Which solvable potential comes closest to a harmonic trap with a Gaussian plug in two dimensions?

In the continuum in two dimensions, H = −½∇² + V(r) (ħ = 1, unit mass), with V(r) = r²/2 + 20e^(−2r²). With n radial nodes, bound the levels (n = 0, m = 0), (n = 1, m = 0), (n = 0, |m| = 2) and (n = 1, |m| = 1) by pointwise comparison with solvable potentials. Errors, in brackets, are relative to the kinetic energy.

Bounds are rounded outwards (lower ones down, upper ones up). Errors and the gap come from the printed numbers.

Let U be V plus the centrifugal term. If U − W ≥ c everywhere, min–max puts each level above c plus W's level, and U − W ≤ c puts it below. Each c is proved in interval arithmetic, for rounded parameters. Only some of the forms tried are listed. On each side the last is the best, leaving aside any that barely improves on a simpler one. Errors are measured from the middle of the node count's interval.

For n = 0, m = 0, U = r²/2 + 20e^(−2r²) − 0.125/r², and a validated node count gives 2.6571 < E < 2.6572, with a kinetic energy near 0.591.
- The oscillator form, W = ½[s(s − 1)/r² + b²r²], has the level ½[b(4n + 2s + 1)]. With s = 0.5 and b = 0.446: W = −0.125/r² + 0.099458r² and U − W ≥ 1.122, tightest at r ≈ 1.5. Adding ½[0.446·2] ≈ 0.446 gives E ≥ 1.56 (186%).
- From below, the search found no gain from moving s away from 0.5 in the oscillator form.
- Pseudoharmonic, with s = 3.74 and b = 1.33: W = 5.1238/r² + 0.88445r² and U − W ≤ −2.8241, tightest at r ≈ 0.87 and 1.9. Adding ½[1.33·8.48] ≈ 5.6392 gives E ≤ 2.816 (27%).
- The trigonometric Rosen–Morse form, W = ½[s(s − 1)α²/sin²(αr) − bα cot(αr)], has the level ½[−b²/(2n + 2s)² + α²(n + s)²] inside a wall at π/α. With α = 0.47, s = 5.71 and b = 30.2: W = 2.970453345/sin²(0.47r) − 7.097 cot(0.47r) and U − W ≤ 2.6041, tightest at r ≈ 1.1, 2.0 and 3.4. Adding ½[2.6837² − (30.2/11.42)²] ≈ 0.1045 gives E ≤ 2.709 (8.8%).
The gap is 194%. This is how far the two best curves lie from U:
r | 0.91 | 1.3 | 1.7 | 2.2 | 2.8
probability inside r | 2% | 16% | 48% | 84% | 98%
oscillator, below | 3.03 | 0.24 | 0.10 | 0.82 | 2.02
trigonometric Rosen–Morse, above | 0.22 | 0.04 | 0.02 | 0.01 | 0.02

For n = 1, m = 0, U = r²/2 + 20e^(−2r²) − 0.125/r², and a validated node count gives 4.9492 < E < 4.9493, with a kinetic energy near 1.60.
- Oscillator, with s = 0.5 and b = 0.939: W = −0.125/r² + 0.4408605r² and U − W ≥ 0.222, tightest at r ≈ 1.8. Adding ½[0.939·6] ≈ 2.817 gives E ≥ 3.03 (120%).
- Pseudoharmonic, with s = 3.48 and b = 1.11: W = 4.3152/r² + 0.61605r² and U − W ≤ −1.435, tightest at r ≈ 0.78 and 2.5. Adding ½[1.11·11.96] ≈ 6.638 gives E ≤ 5.21 (16%).
- Trigonometric Rosen–Morse, with α = 0.48, s = 5.62 and b = 28.8: W = 2.99109888/sin²(0.48r) − 6.912 cot(0.48r) and U − W ≤ 2.3587, tightest at r ≈ 1.1, 2.1 and 3.1. Adding ½[3.1776² − (28.8/13.24)²] ≈ 2.6828 gives E ≤ 5.042 (5.8%).

For n = 0, |m| = 2, U = r²/2 + 20e^(−2r²) + 1.875/r², and a validated node count gives 3.3995 < E < 3.3996, with a kinetic energy near 1.25.
- Oscillator, with s = 2.5 and b = 0.934: W = 1.875/r² + 0.436178r² and U − W ≥ 0.237, tightest at r ≈ 1.8. Adding ½[0.934·6] ≈ 2.802 gives E ≥ 3.03 (30%).
- The Morse form, W = ½[α²b²(e^(−2α(r − s)) − 2e^(−α(r − s)))], has the level ½[−α²(b − n − ½)²] if b > n + ½, on the whole line, which only lowers it. With α = 0.97, s = 1.62 and b = 2.85: W = 3.821230125[e^(−1.94(r − 1.62)) − 2e^(−0.97(r − 1.62))] and U − W ≥ 5.9222, tightest at r ≈ 2.2. Adding ½[−(0.97·2.35)²] ≈ −2.5981 gives E ≥ 3.324 (6.0%).
- Pseudoharmonic, with s = 4.25 and b = 1.26: W = 6.90625/r² + 0.7938r² and U − W ≤ −2.426, tightest at r ≈ 2.0. Adding ½[1.26·9.5] ≈ 5.985 gives E ≤ 3.56 (13%).
- Trigonometric Rosen–Morse, with α = 0.46, s = 6.14 and b = 31.2: W = 3.33900568/sin²(0.46r) − 7.176 cot(0.46r) and U − W ≤ 2.6698, tightest at r ≈ 1.1 and 1.9. Adding ½[2.8244² − (31.2/12.28)²] ≈ 0.7610 gives E ≤ 3.431 (2.5%).

For n = 1, |m| = 1, U = r²/2 + 20e^(−2r²) + 0.375/r², and a validated node count gives 5.1311 < E < 5.1312, with a kinetic energy near 1.78.
- Oscillator, with s = 1.5 and b = 0.987: W = 0.375/r² + 0.4870845r² and U − W ≥ 0.058, tightest at r ≈ 2.0. Adding ½[0.987·8] ≈ 3.948 gives E ≥ 4.00 (64%).
- Morse, with α = 0.75, s = 1.58 and b = 5.15: W = 7.459453125[e^(−1.5(r − 1.58)) − 2e^(−0.75(r − 1.58))] and U − W ≥ 8.743, tightest at r ≈ 1.1 and 2.8. Adding ½[−(0.75·3.65)²] ≈ −3.747 gives E ≥ 4.99 (7.9%).
- Pseudoharmonic, with s = 3.63 and b = 1.1: W = 4.77345/r² + 0.605r² and U − W ≤ −1.359, tightest at r ≈ 0.78 and 2.5. Adding ½[1.1·12.26] ≈ 6.743 gives E ≤ 5.39 (15%).
- Trigonometric Rosen–Morse, with α = 0.48, s = 5.7 and b = 28.6: W = 3.086208/sin²(0.48r) − 6.864 cot(0.48r) and U − W ≤ 2.3096, tightest at r ≈ 1.1, 2.1 and 3.1. Adding ½[3.216² − (28.6/13.4)²] ≈ 2.8936 gives E ≤ 5.204 (4.1%).

By these comparisons, the step from (n = 0, |m| = 2) up to (n = 1, m = 0) is between −0.5 and 1.8, which leaves their order open.